Ising model on the triangular lattice, with J₁, J₂, J₃, J₄ and J₇

The infinite triangular lattice consists of the integer points (x, y), with metric R² = x² + xy + y². Each site has a spin σ = ±1, and H = Σ J σᵢσⱼ, counting each pair once, with couplings labelled by symmetry class.

class | R² | example | pairs per site
1 | 1 | (0,0) to (1,0) | 3
2 | 3 | (0,0) to (1,1) | 3
3 | 4 | (0,0) to (2,0) | 3
4 | 7 | (0,0) to (2,1) | 6
7 | 13 | (0,0) to (3,1) | 6

Bound the ground-state energy per site, E₀, for (J₁, J₂, J₃, J₄, J₇) = (−4, −1, −2, 1, 1), (3, 2, −1, 1, 1), (−12, 10, 11, 7, −2), (−6, −2, 3, 3, 1), (−4, 2, −1, 1, 1), (4, −2, −1, 1, −1), (4, −2, 3, −1, −1) and (3, 1, 1, 1, 1).

With spatial averages C = ⟨σᵢσⱼ⟩, the energy per site is E = 3J₁C₁ + 3J₂C₂ + 3J₃C₃ + 6J₄C₄ + 6J₇C₇. An inequality that holds in every state of a small cluster can be averaged over all the cluster's symmetry images. That makes it a linear constraint on these moments in any configuration, periodic or not. Below, a, b, c, … are the values on a cluster's sites, in order, and brackets give the classes of their pairs. Each step adds a constraint that the last optimum violates, and minimizes E again. The steps were picked from a wider search, with the final certificate known.

For (−4, −1, −2, 1, 1), E = −12C₁ − 3C₂ − 6C₃ + 6C₄ + 6C₇. Term by term, E ≥ −33 at the moments (C₁, C₂, C₃, C₄, C₇) = (1, 1, 1, −1, −1).
On the triangle a (0,0), b (0,1), c (2,1) [ab in class 1; bc in 3; ac in 4], ⟨(a−b+c)²⟩ = 3 − 2C₁ − 2C₃ + 2C₄ ≥ 1, as the sum is odd, so L₁ = 1 − C₁ − C₃ + C₄ ≥ 0. It was −2 at the last optimum; now linear programming gives E ≥ −21 at (1, 1, 1, 1, −1).
On the equilateral triangle a (1,−3), b (−3,0), c (0,1) [all pairs in class 7], (a+b+c)² ≥ 1 gives L₂ = 1 + 3C₇ ≥ 0. It was −2; now E ≥ −17 at (1, 1, 1, 1, −1/3).
On (−2,0), (0,0), (1,1) [bc in 2; ab in 3; ac in 7], (a−b+c)² ≥ 1 gives L₃ = 1 − C₂ − C₃ + C₇ ≥ 0. It was −4/3, but (1, 1, −1/3, −1/3, −1/3) still reaches −17.
On (0,0), (1,0), (2,0) [ab, bc in 1; ac in 3], (a−b+c)² ≥ 1 gives L₄ = 1 − 2C₁ + C₃ ≥ 0. It was −4/3; now E ≥ −13 at (1, −1/3, 1, 1, −1/3).
The certificate is E + 13 = 6L₁ + L₂ + 3L₃ + 3L₄, in which no term is negative. From above, a search of periodic cells suggests σ = −1 only where y ≡ 0, 1, 2, 3 mod 8 (8-site cell). Per cell 4 of 24, 8 of 24, 8 of 24, 24 of 48 and 32 of 48 pairs are antiparallel, and the moments are (2/3, 1/3, 1/3, 0, −1/3), so E₀ = −13.
Relative to the ordering energy (a uniformly random configuration’s energy minus this one’s), 13, the gap went 154%, 62%, 31%, 31%, 0, and dropping one constraint reopens it to 92% (L₁), 15% (L₂), 31% (L₃) or 31% (L₄). The simpler choice of σ = −1 only where y ≡ 0, 1, 2 mod 6 (6-site cell) has moments (5/9, 1/9, 1/9, −1/3, −1/3), so the certificate's nonzero term is L₃ = 4/9, and it lies 3·(4/9) = 4/3 above the lower bound.

For (3, 2, −1, 1, 1), E = 9C₁ + 6C₂ − 3C₃ + 6C₄ + 6C₇. With L₁ to L₄, E ≥ −26 at (−1, −1, 1, −1, −1/3).
On (0,0), (1,0), (0,1) [all pairs in class 1], (a+b+c)² ≥ 1 gives L₅ = 1 + 3C₁ ≥ 0. It was −2; now E ≥ −18 at (−1/3, −1, 1/3, −1, −1/3).
On (3,0), (0,1), (1,3) [all pairs in class 4], (a+b+c)² ≥ 1 gives L₆ = 1 + 3C₄ ≥ 0. It was −2; now E ≥ −16 at (−1/3, −1, 1, −1/3, −1/3).
On (2,0), (0,1), (1,2) [all pairs in class 2], (a+b+c)² ≥ 1 gives L₇ = 1 + 3C₂ ≥ 0. It was −2; now E ≥ −12 at (−1/3, −1/3, 1, −1/3, −1/3).
The certificate is E + 12 = 2L₂ + 3L₅ + 2L₆ + 2L₇ + 3(1 − C₃). Take σ = −1 only where y ≡ 0 mod 2 (2-site cell). Per cell 4 of 6, 4 of 6, 0 of 6, 8 of 12 and 8 of 12 pairs are antiparallel, which matches the optimum, so E₀ = −12.
Relative to the ordering energy, 12, the gap went 117%, 50%, 33%, 0, and dropping one constraint reopens it to 17% (L₂), 50% (L₅), 17% (L₆) or 33% (L₇). For general couplings the multipliers are 2J₇ on L₂, J₁ on L₅, 2J₄ on L₆, J₂ on L₇ and −3J₃ on (1 − C₃). Varying J₇ alone, the proof holds for J₇ ≥ 0.

For (−12, 10, 11, 7, −2), E = −36C₁ + 30C₂ + 33C₃ + 42C₄ − 12C₇. With L₁ to L₇, E ≥ −69 at (0, −1/3, −1, −1/3, 1).
On (0,0), (2,0), (0,2) [all pairs in class 3], (a+b+c)² ≥ 1 gives L₈ = 1 + 3C₃ ≥ 0. It was −2; now E ≥ −59 at (1/3, −1/3, −1/3, −1/3, 1).
On (0,0), (1,0), (3,1) [ab in 1; bc in 4; ac in 7], (b+c−a)² ≥ 1 gives L₉ = 1 − C₁ + C₄ − C₇ ≥ 0. It was −2/3; now E ≥ −51 at (1/3, −1/3, −1/3, −1/3, 1/3).
The certificate is E + 51 = 12L₄ + 10L₆ + 10L₇ + 7L₈ + 12L₉. Take σ = −1 only where y ≡ 0, 1 mod 4 (4-site cell). Per cell 4 of 12, 8 of 12, 8 of 12, 16 of 24 and 8 of 24 pairs are antiparallel, which matches the optimum, so E₀ = −51.
Relative to the ordering energy, 51, the gap went 35%, 16%, 0, and dropping one constraint reopens it to 31% (L₄), 39% (L₆), 39% (L₇), 27% (L₈) or 16% (L₉). As C₁ = 1/3 − (1/2)L₄ + (1/6)L₈, any configuration within ε of E₀ has 1/3 − (1/24)ε ≤ C₁ ≤ 1/3 + (1/42)ε.

For (−6, −2, 3, 3, 1), E = −18C₁ − 6C₂ + 9C₃ + 18C₄ + 6C₇. With L₁ to L₉, E ≥ −23 at (1/3, 1, −1/3, −1/3, −1/3).
On (0,0), (1,0), (2,1) [ab in 1; bc in 2; ac in 4], (a−b+c)² ≥ 1 gives L₁₀ = 1 − C₁ − C₂ + C₄ ≥ 0. It was −2/3; now E ≥ −19 at (1/3, 1/3, −1/3, −1/3, −1/3).
On a (0,0), b (1,0), c (2,0), d (0,1), e (0,2) [ab, ad, bc, bd, de in 1; be, cd in 2; ac, ae, ce in 3], ⟨(a−b+c−d+e)²⟩ = 5 − 6C₁ − 4C₂ + 6C₃ ≥ 1, so L₁₁ = 2 − 3C₁ − 2C₂ + 3C₃ ≥ 0. It was −2/3; now E ≥ −91/5 at (7/15, 1/5, −1/15, −1/3, −1/3).
The certificate is E + 91/5 = 2L₂ + (27/5)L₄ + (24/5)L₆ + (18/5)L₁₀ + (6/5)L₁₁. Take σ = −1 only where x − y ≡ 0, 1, 2, 3, 4 mod 10 (10-site cell). Per cell 8 of 30, 12 of 30, 16 of 30, 40 of 60 and 40 of 60 pairs are antiparallel, which matches the optimum, so E₀ = −91/5.
Relative to the ordering energy, 91/5, the gap went 26%, 4.4%, 0, and dropping one constraint reopens it to 20% (L₂), 15% (L₄), 48% (L₆), 4.4% (L₁₀) or 4.4% (L₁₁). For general couplings the multipliers are 2J₇ on L₂, (9J₂ − 9J₁ − 3J₃)/5 on L₄, (2J₁ + 3J₂ + 4J₃ + 10J₄)/5 on L₆, (−6J₁ − 9J₂ − 12J₃)/5 on L₁₀ and (3J₁ − 3J₂ + 6J₃)/5 on L₁₁. Varying J₂ alone, the proof holds for −5 ≤ J₂ ≤ 0. Below −5 the structure is beaten by σ = −1 only where x − y ≡ 0 mod 3 (3-site √3×√3 cell), with moments (−1/3, 1, −1/3, −1/3, −1/3). Above 0 it is beaten by σ = −1 only where y ≡ 0, 1, 2 mod 6 (6-site cell), with moments (5/9, 1/9, 1/9, −1/3, −1/3).

For (−4, 2, −1, 1, 1), E = −12C₁ + 6C₂ − 3C₃ + 6C₄ + 6C₇. With L₁ to L₁₁, E ≥ −13 at (1, −1/3, 1, 1, −1/3).
On (0,0), (1,0), (1,1) [ab, bc in 1; ac in 2], (a−b+c)² ≥ 1 gives L₁₂ = 1 − 2C₁ + C₂ ≥ 0. It was −4/3; now E ≥ −11 at (1/3, −1/3, 1/3, −1/3, −1/3).
On a (1,−1), b (0,0), c (2,0), d (0,1), e (1,1) [ab, bd, ce, de in 1; ac, ad, be, cd in 2; ae, bc in 3], ⟨(a−b+c+d−e)²⟩ = 5 − 8C₁ + 8C₂ − 4C₃ ≥ 1, so L₁₃ = 1 − 2C₁ + 2C₂ − C₃ ≥ 0. It was −2/3; now E ≥ −31/3 at (5/9, 1/9, 1/9, −1/3, −1/3).
The certificate is E + 31/3 = 2L₁ + 2L₂ + 2L₄ + (4/3)L₆ + 3L₁₃. Take σ = −1 only where y ≡ 0, 1, 2 mod 6 (6-site cell). Per cell 4 of 18, 8 of 18, 8 of 18, 24 of 36 and 24 of 36 pairs are antiparallel, which matches the optimum, so E₀ = −31/3.
Relative to the ordering energy, 31/3, the gap went 26%, 6.5%, 0, and dropping one constraint reopens it to 35% (L₂), 26% (L₆) or 6.5% (L₁₃). Dropping just L₁ or L₄ costs nothing. The simpler choice of σ = −1 only where y ≡ 0 mod 2 (2-site cell) has moments (−1/3, −1/3, 1, −1/3, −1/3), so the certificate's nonzero term is L₄ = 8/3, and it lies 2·(8/3) = 16/3 above the lower bound.

For (4, −2, −1, 1, −1), E = 12C₁ − 6C₂ − 3C₃ + 6C₄ − 6C₇. With L₁ to L₁₃, E ≥ −21 at (−1/3, 1, 1, −1/3, 1).
On (0,0), (3,1), (1,2) [bc in 2; ac in 4; ab in 7], (a−b+c)² ≥ 1 gives L₁₄ = 1 − C₂ + C₄ − C₇ ≥ 0. It was −4/3; now E ≥ −13 at (−1/3, 1, 1, 1, 1).
On (0,0), (2,0), (0,1) [ac in 1; bc in 2; ab in 3], (a−b+c)² ≥ 1 gives L₁₅ = 1 + C₁ − C₂ − C₃ ≥ 0. It was −4/3, but (−1/3, −1/3, 1, −1/3, 1) still reaches −13.
On (0,0), (3,1), (0,2) [ac in 3; bc in 4; ab in 7], (b+c−a)² ≥ 1 gives L₁₆ = 1 − C₃ + C₄ − C₇ ≥ 0. It was −4/3; now E ≥ −11 at (−1/3, 1/3, 1/3, −1/3, 1/3).
On a (0,0), b (2,0), c (3,1), d (−1,2), e (1,3) [ad, bc in 2; ab, ce in 3; bd, be, de in 4; ac, ae, cd in 7], ⟨(b+d+e−a−c)²⟩ = 5 − 4C₂ − 4C₃ + 6C₄ − 2C₇ ≥ 1, so L₁₇ = 2 − 2C₂ − 2C₃ + 3C₄ − C₇ ≥ 0. It was −2/3, but (−1/3, 1/3, 1/3, 0, 2/3) still reaches −11.
On a (0,0), b (1,0), c (0,1), d (2,1), e (1,2) [ab, ac, bc, de in 1; bd, ce in 2; be, cd in 3; ad, ae in 4], ⟨(a+b+c−d−e)²⟩ = 5 + 8C₁ − 4C₂ − 4C₃ − 4C₄ ≥ 1, so L₁₈ = 1 + 2C₁ − C₂ − C₃ − C₄ ≥ 0. It was −1/3; now E ≥ −75/7 at (−1/3, 5/21, 5/21, −1/7, 13/21).
The certificate is E + 75/7 = (24/7)L₅ + (30/7)L₁₄ + (9/7)L₁₆ + (3/7)L₁₇ + (6/7)L₁₈. Take σ = +1 only where x − y ≡ 0, 2, 4 mod 7 (7-site cell). Per cell 14 of 21, 8 of 21, 8 of 21, 24 of 42 and 8 of 42 pairs are antiparallel, which matches the optimum, so E₀ = −75/7.
Relative to the ordering energy, 75/7, the gap went 96%, 21%, 21%, 2.7%, 2.7%, 0, and dropping one constraint reopens it to 59% (L₅), 29% (L₁₄), 6.4% (L₁₆), 2.7% (L₁₇) or 2.7% (L₁₈). As C₃ = 5/21 + (4/21)L₅ + (4/7)L₁₄ − (3/7)L₁₆ − (1/7)L₁₇ − (2/7)L₁₈, any configuration within ε of E₀ has 5/21 − (1/3)ε ≤ C₃ ≤ 5/21 + (2/15)ε.

For (4, −2, 3, −1, −1), E = 12C₁ − 6C₂ + 9C₃ − 6C₄ − 6C₇. With L₁ to L₁₈, E ≥ −17 at (−1/3, 1/3, −1/3, 1/3, 1).
On the sites of L₃, (a+b−c)² ≥ 1 gives L₁₉ = 1 − C₂ + C₃ − C₇ ≥ 0. It was −2/3, but (−1/3, −1/3, −1/3, 1, 1) still reaches −17.
On (0,0), (2,1), (1,2) [bc in 1; ab, ac in 4], (b+c−a)² ≥ 1 gives L₂₀ = 1 + C₁ − 2C₄ ≥ 0. It was −4/3; now E ≥ −13 at (−1/3, 1/3, −1/3, 1/3, 1/3).
On a (0,0), b (2,0), c (3,1), d (0,2), e (1,3) [bc, de in 2; ab, ad, bd, ce in 3; be, cd in 4; ac, ae in 7], ⟨(a+b−c+d−e)²⟩ = 5 − 4C₂ + 8C₃ − 4C₄ − 4C₇ ≥ 1, so L₂₁ = 1 − C₂ + 2C₃ − C₄ − C₇ ≥ 0. It was −2/3; now E ≥ −31/3 at (−1/3, 1/9, 1/9, 1/9, 1).
On (0,0), (3,1), (1,3) [bc in 3; ab, ac in 7], (b+c−a)² ≥ 1 gives L₂₂ = 1 + C₃ − 2C₇ ≥ 0. It was −8/9; now E ≥ −49/5 at (−1/3, 7/15, −1/15, −1/15, 7/15).
The certificate is E + 49/5 = (16/5)L₅ + (6/5)L₁₈ + (24/5)L₂₁ + (3/5)L₂₂. Take σ = −1 only where x − y ≡ 0, 2 mod 5 (5-site cell). Per cell 10 of 15, 4 of 15, 8 of 15, 16 of 30 and 8 of 30 pairs are antiparallel, which matches the optimum, so E₀ = −49/5.
Relative to the ordering energy, 49/5, the gap went 73%, 73%, 33%, 5.4%, 0, and dropping one constraint reopens it to 33% (L₅), 8.2% (L₁₈), 33% (L₂₁) or 5.4% (L₂₂). For general couplings the multipliers are (5J₁ + 2J₂ + 4J₃ + 8J₄ + 4J₇)/5 on L₅, (6J₄ − 3J₂)/2 on L₁₄, (−3J₂ − 6J₃ − 12J₄ − 6J₇)/5 on L₁₈, (12J₃ + 12J₇ − 9J₂ − 6J₄)/10 on L₂₁ and (6J₂ − 3J₃ − 6J₄ − 18J₇)/5 on L₂₂. Varying J₂ alone, the proof holds for −5/2 ≤ J₂ ≤ −2. Below −5/2 the structure is beaten by σ = −1 only where x − y ≡ 0 mod 3 (3-site √3×√3 cell), with moments (−1/3, 1, −1/3, −1/3, −1/3).

For (3, 1, 1, 1, 1), E = 9C₁ + 3C₂ + 3C₃ + 6C₄ + 6C₇. With L₁ to L₂₂, E ≥ −9 at (−1/3, −1/3, −1/3, −1/3, −1/3).
On the sites of L₁₇, ⟨(a+b+c+d+e)²⟩ = 5 + 4C₂ + 4C₃ + 6C₄ + 6C₇ ≥ 1, so L₂₃ = 2 + 2C₂ + 2C₃ + 3C₄ + 3C₇ ≥ 0. It was −4/3; now E ≥ −7 at (−1/3, −1/3, 1/3, −1/3, −1/3).
On a (0,0), b (1,0), c (2,0), d (0,1), e (1,1) [ab, ad, bc, bd, be, ce, de in 1; ae, cd in 2; ac in 3], ⟨(a+b+c+d+e)²⟩ = 5 + 14C₁ + 4C₂ + 2C₃ ≥ 1, so L₂₄ = 2 + 7C₁ + 2C₂ + C₃ ≥ 0. It was −2/3, but (−1/3, 1/3, −1/3, −1/3, −1/3) still reaches −7.
On a (2,−1), b (0,0), c (1,0), d (2,0), e (−1,1), f (0,1), g (1,1), k (0,2), l (1,2) [ac, ad, bc, be, bf, cd, cf, cg, dg, ef, fg, fk, gk, gl, kl in 1; ab, ag, bg, ce, ck, df, dl, ek, fl in 2; af, bd, bk, cl, dk, eg in 3; ae, ak, al, bl, de, el in 4], ⟨(a+b+c+d+e+f+g+k+l)²⟩ = 9 + 30C₁ + 18C₂ + 12C₃ + 12C₄ ≥ 1, so L₂₅ = 4 + 15C₁ + 9C₂ + 6C₃ + 6C₄ ≥ 0. It was −2; now E ≥ −19/3 at (−1/3, 5/9, −1/3, −1/3, −1/3).
The certificate is E + 19/3 = 2L₂ + (4/3)L₅ + (4/3)L₆ + (1/3)L₈ + (1/3)L₂₅. Take σ = −1 only where x − y ≡ 0, 1, 4 mod 6 (6-site cell). Per cell 12 of 18, 4 of 18, 12 of 18, 24 of 36 and 24 of 36 pairs are antiparallel, which matches the optimum, so E₀ = −19/3.
Relative to the ordering energy, 19/3, the gap went 42%, 11%, 11%, 0, and dropping one constraint reopens it to 17% (L₂), 7.7% (L₅), 13% (L₆), 2.6% (L₈) or 11% (L₂₅). As C₂ = 5/9 − (5/9)L₅ − (2/9)L₆ − (2/9)L₈ + (1/9)L₂₅, any configuration within ε of E₀ has 5/9 − (2/3)ε ≤ C₂ ≤ 5/9 + (1/3)ε.

The searches whose results were kept took 1 s.